Barta bounds for the 6hδ level of NLi⁹⁺ at R = 4

An electron in ℝ³ has H = −½Δ − 7/r_A − 3/r_B in atomic units, with A and B fixed 4 apart. With ξ = (r_A+r_B)/4 and η = (r_B−r_A)/4, 6hδ is ρ²e^(2iφ)f(ξ)g(η), in cylindrical ρ and φ, where f has no node and g has 3 nodes. We enclose its energy E without any integral.

Bounds are rounded outwards (lower ones down, upper ones up). Gaps come from the printed bounds.

For E = −(1/8)p², 2r_Ar_B(H−E) acts on fg as the sum of
X = −(ξ²−1)∂² − 6ξ∂ + p²(ξ²−1) − 40ξ and Y = −(1−η²)∂² + 6η∂ + p²(1−η²) − 16η.
X's lowest eigenvalue α and Y's fourth β grow with p and cancel at 6hδ, so α + β ≥ 0 at some p proves E ≥ −(1/8)p². Barta's inequality, applied between the nodes, keeps them within the ranges of Xf/f and Yg/g for trial functions with the right numbers of nodes. These ratios have poles unless Xf and Yg vanish at the nodes.

From below, take p = 4, t = (ξ−1)/(ξ+1) in [0,1), and f = (ξ+1)^(2) e^(−4ξ). Then Xf/f has the term (8×5 − 40)ξ = 0, and the rest is −22 − 8t, which runs from −22.000 at t = 0 to −30.000 at 1. So α ≥ −30.00.
Put g = (η+0.41)(η−0.29)(η−0.75)exp(∫v dη) with v ≈ 1.367 + 1.224η − 0.316η², which makes Yg vanish at −0.41, 0.29 and 0.75. Then Yg/g = 16 − 16η − 16η² − (1−η²)(3.092 + 2.713η + 0.633η² − 0.774η³ + 0.100η⁴) + 6η(1.367 + 1.224η − 0.316η²) − (−20.534 − 11.125η − 6.944η² + 1.897η³), the last bracket coming from differentiating the factor (η+0.41)(η−0.29)(η−0.75). That is
33.442 + 0.614η + 0.745η² − 0.307η³ + 0.533η⁴ − 0.774η⁵ + 0.100η⁶,
whose turning and end values are 35.286 at η = −1, 33.339 at −0.30 and 34.353 at 1. So β ≥ 33.33, α + β ≥ 3.33, and E ≥ −(1/8)(4)² ≥ −2.00. Here and below, coefficients are shown rounded, but each step and value uses the exact ones.

From above, take p = 3.1, and f = (ξ+1)^(3.45) e^(−3.1ξ). Then Xf/f has the term (6.2×6.45 − 40)ξ ≤ −0.01, and the rest is −31.74 − 18.803t, which runs from −31.740 at t = 0 to −50.543 at 1. Adding the ξ term's −0.01, α ≤ −31.75.
Put g = (η+0.38)(η−0.27)(η−0.73)exp(∫v dη) with v ≈ 1.378 + 0.580η − 0.353η², which makes Yg vanish at −0.38, 0.27 and 0.73. Then Yg/g = 9.61 − 16η − 9.61η² − (1−η²)(2.480 + 0.893η − 0.636η² − 0.409η³ + 0.124η⁴) + 6η(1.378 + 0.580η − 0.353η²) − (−23.287 − 10.576η − 3.042η² + 2.116η³)
= 30.418 + 1.952η + 0.027η² − 2.930η³ − 0.760η⁴ − 0.409η⁵ + 0.124η⁶,
whose turning and end values are 31.196 at η = −1, 29.782 at −0.49, 30.998 at 0.44 and 28.422 at 1. So β ≤ 31.20, α + β ≤ −0.55, and E ≤ −(1/8)(3.1)² ≤ −1.20.

At p = 4, β's floor 33.33 becomes 30.79 with the node −0.41 at −0.46, 26.52 with the node −0.41 at −0.36, 23.47 with the node 0.29 at 0.24, 26.29 with the node 0.29 at 0.34, 11.03 with the node 0.75 at 0.7 and 19.12 with the node 0.75 at 0.8. Without (ξ+1)^(2), Xf/f would fall like −16ξ and give no bound.

Tuning p, the nodes and the polynomials in the two exponents, of the listed degrees in t and η, gives these bounds on E. It starts from a fit to the finite-difference results below. The slack is how far the floors lie under α and β at the true p.
degrees | lower | upper | gap/(−E) | slack under α, β | time
0, 3 | −1.84 | −1.27 | 39% | 10, 0.02 | 0.1 s
0, 4 | −1.84 | −1.27 | 39% | 10, 0.01 | 0.1 s
1, 5 | −1.476 | −1.420 | 3.8% | 0.08, 0.0008 | 0.1 s
1, 6 | −1.476 | −1.420 | 3.8% | 0.08, 0.0003 | 0.1 s
2, 7 | −1.4737 | −1.4719 | 0.12% | 0.02, 8×10⁻⁵ | 0.2 s
3, 9 | −1.47262 | −1.47238 | 0.016% | 0.0006, 1×10⁻⁶ | 0.3 s
4, 11 | −1.472602 | −1.472588 | 0.00095% | 0.0002, <10⁻⁶ | 0.3 s

Finite differences, uncertified, give E ≈ −1.47259 and α = −β ≈ −31.43, with g vanishing at η ≈ −0.390, 0.275 and 0.739.